Forces and potentials from energy bounds for ¹Σg⁺, ³Σu⁺ and ¹Σu⁺ in Be₂Li⁹⁺ (line, R = 0.5 bohr)

Two electrons move in the continuum around fixed nuclei: Be(1), Li and Be(2) lie on a line in that order, with spacing R, where R = 0.5. In atomic units Ĥ = h₁ + h₂ + 1/r₁₂, with h = −∇²/2 − 4/r_Be(1) − 3/r_Li − 4/r_Be(2). Energies omit the nuclear repulsion, 2·12/0.5 + 16/1 = 64. The point group is D∞h, of whose rotations about the z axis only multiples of 45° are used to sort the states. In each of the sectors ¹Σg⁺ (totally symmetric), ³Σu⁺ (transforming like z) and ¹Σu⁺, the levels are E₀ ≤ E₁ ≤ …, with each multiplet counted once. What does an enclosure of E₀ prove about the exact state?

Bounds are rounded outwards (lower ones and ρ down, upper ones up), and the factor 2λ + 2c − s is rounded up. Relative widths come from the printed numbers.

Certified lower bounds on the levels of h include −20.730 (1σg), −16.768 (1σu), −10.664 (2σg) and −6.567 (2σu). Their sums bound the levels of Ĥ, as the repulsion is positive. Bazley's projection, 1/r₁₂ ≥ (Q r₁₂ Q)⁻¹ with Q spanned by the pairs of 27 orbitals, restores part of it:

sector | some low configurations without repulsion | Bazley's E₀ ≥ | Bazley's E₁ ≥
¹Σg⁺ | (1σg)² −41.460, (1σu)² −33.536, 1σg 2σg −31.394 | −39.403 | −31.798
³Σu⁺ | 1σg 1σu −37.498, 1σu 2σg −27.432, 1σg 2σu −27.297 | −36.196 | −26.438
¹Σu⁺ | 1σg 1σu −37.498, 1σu 2σg −27.432, 1σg 2σu −27.297 | −35.211 | −26.382

A normalized ψ of K correlated Gaussians has λ = ⟨Ĥ⟩ and r = (Ĥ − λ)ψ. Even with half its kinetic energy, h is certified to stay above −29. So with T the electrons' kinetic energy and any s > 0, Ĥ + c ≥ (T + s)/2 for c = 58 + s/2. Given ρ ≤ E₁ and μ ≥ ⟨r|(Ĥ + c)⁻¹|r⟩, the weighted Temple inequality bounds λ − E₀ by ε = μ(ρ + c)/(ρ − λ). Where Bazley's bound on E₀ is closer, ε is the distance to that. The part χ of ψ orthogonal to the exact state lies above ρ and has ⟨χ|Ĥ − E₀|χ⟩ ≤ ε, so ‖χ‖² ≤ b = ε/(ρ − λ) and ⟨χ|T|χ⟩ ≤ τ = 2ε + (2λ + 2c − s)b. By hydrogen's inequality ⟨χ|1/r|χ⟩ ≤ ‖χ‖‖∇χ‖, its 1/r₁₂ is at most √(bτ), and its Σ1/r over both electrons twice that. For an operator A ≥ 0, √⟨A⟩ obeys the triangle inequality, so the exact mean lies between the two values (√⟨ψ|A|ψ⟩ ± √⟨χ|A|χ⟩)², once the larger is divided by 1 − b. Each step is rounded outwards, with μ covering the rounding of λ, and each ± has one more unit in its last digit for the rounding of the root before it.

¹Σg⁺ has ρ = −31.8, s = 10 and c = 63. Some smaller bases give:

K | λ | μ | ε | b | τ | √(T in ψ) ± √τ | exact T
32 | −39.2924 | 0.00514 | 0.0215 | 0.00287 | 0.151 | 3.971 ± 0.390 | [12.8, 19.1]
64 | −39.29414 | 0.000500 | 0.00209 | 0.000279 | 0.0147 | 3.972 ± 0.123 | [14.8, 16.8]
128 | −39.294309 | 4.56×10⁻⁵ | 0.000190 | 2.54×10⁻⁵ | 0.00134 | 3.9716 ± 0.0368 | [15.48, 16.07]

At K = 256 (32 s), λ = −39.2943238 and μ = 5.34×10⁻⁶. Rounding up, ε = 0.0000223, b = 0.0000223/7.4943238 = 2.98×10⁻⁶, τ = 2·0.0000223 + 37.42·2.98×10⁻⁶ = 0.000157 and √(bτ) = 2.17×10⁻⁵.

A | mean in ψ | its root ± √(bound in χ) | exact mean | relative width
T | 15.77397 | 3.9716 ± 0.0127 | [15.67, 15.88] | 1.3%
1/r₁₂ | 2.049962 | 1.43177 ± 0.00467 | [2.036, 2.064] | 1.4%
Σ1/r_Be(1) | 4.753556 | 2.18027 ± 0.00660 | [4.724, 4.783] | 1.2%
Σ1/r_Li | 6.363269 | 2.52255 ± 0.00660 | [6.330, 6.397] | 1.1%

³Σu⁺ has ρ = −26.438, s = 10 and c = 63. Some smaller bases give:

K | λ | μ | ε | b | τ | √(T in ψ) ± √τ | exact T
32 | −36.1794 | 0.00335 | 0.0126 | 0.00130 | 0.0820 | 4.443 ± 0.288 | [17.2, 22.5]
64 | −36.180550 | 0.000226 | 0.000849 | 8.72×10⁻⁵ | 0.00551 | 4.4432 ± 0.0744 | [19.0, 20.5]
128 | −36.1806225 | 1.75×10⁻⁵ | 0.0000657 | 6.75×10⁻⁶ | 0.000426 | 4.4432 ± 0.0208 | [19.55, 19.93]

At K = 256 (35 s), λ = −36.1806272 and μ = 3.15×10⁻⁶. Rounding up, ε = 0.0000119, b = 0.0000119/9.7426272 = 1.23×10⁻⁶, τ = 2·0.0000119 + 43.64·1.23×10⁻⁶ = 7.75×10⁻⁵ and √(bτ) = 9.77×10⁻⁶.

A | mean in ψ | its root ± √(bound in χ) | exact mean | relative width
T | 19.741880 | 4.44318 ± 0.00882 | [19.66, 19.83] | 0.86%
1/r₁₂ | 1.293923 | 1.13751 ± 0.00314 | [1.286, 1.302] | 1.2%
Σ1/r_Be(1) | 5.216898 | 2.28405 ± 0.00444 | [5.196, 5.238] | 0.81%
Σ1/r_Li | 5.160415 | 2.27165 ± 0.00444 | [5.140, 5.181] | 0.79%

¹Σu⁺ has ρ = −26.382, s = 10 and c = 63. Some smaller bases give:

K | λ | μ | ε | b | τ | √(T in ψ) ± √τ | exact T
32 | −35.0378 | 0.00503 | 0.0213 | 0.00247 | 0.157 | 4.339 ± 0.398 | [15.5, 22.5]
64 | −35.03957 | 0.000425 | 0.00180 | 0.000208 | 0.0132 | 4.339 ± 0.116 | [17.8, 19.9]
128 | −35.039718 | 3.15×10⁻⁵ | 0.000134 | 1.55×10⁻⁵ | 0.000980 | 4.3390 ± 0.0315 | [18.55, 19.11]

At K = 256 (35 s), λ = −35.0397280 and μ = 4.41×10⁻⁶. Rounding up, ε = 0.0000187, b = 0.0000187/8.6577280 = 2.16×10⁻⁶, τ = 2·0.0000187 + 45.93·2.16×10⁻⁶ = 0.000137 and √(bτ) = 1.73×10⁻⁵.

A | mean in ψ | its root ± √(bound in χ) | exact mean | relative width
T | 18.82714 | 4.3390 ± 0.0119 | [18.72, 18.94] | 1.2%
1/r₁₂ | 2.345662 | 1.53156 ± 0.00417 | [2.332, 2.359] | 1.2%
Σ1/r_Be(1) | 5.029612 | 2.24268 ± 0.00590 | [5.003, 5.057] | 1.1%
Σ1/r_Li | 5.325210 | 2.30764 ± 0.00590 | [5.298, 5.353] | 1.0%

The total energy E is E₀ ∈ [λ − ε, λ] plus the centres' own 64. The virial theorem gives the force on a uniform stretch, −R dE/dR = E + ⟨T⟩:

state | E | E + ⟨T⟩ | dE/dR | the frame tends to
¹Σg⁺ | [24.7056, 24.7057] | [40.3756, 40.5857] | [−81.18, −80.75] | expand
³Σu⁺ | [27.8193, 27.8194] | [47.4793, 47.6494] | [−95.30, −94.95] | expand
¹Σu⁺ | [28.9602, 28.9603] | [47.6802, 47.9003] | [−95.81, −95.36] | expand

The exact means are ordered as follows.
T: ¹Σg⁺ < ¹Σu⁺ < ³Σu⁺
1/r₁₂: ³Σu⁺ < ¹Σg⁺ < ¹Σu⁺
Σ1/r_Be(1): ¹Σg⁺ < ¹Σu⁺ < ³Σu⁺
Σ1/r_Li: ³Σu⁺ < ¹Σu⁺ < ¹Σg⁺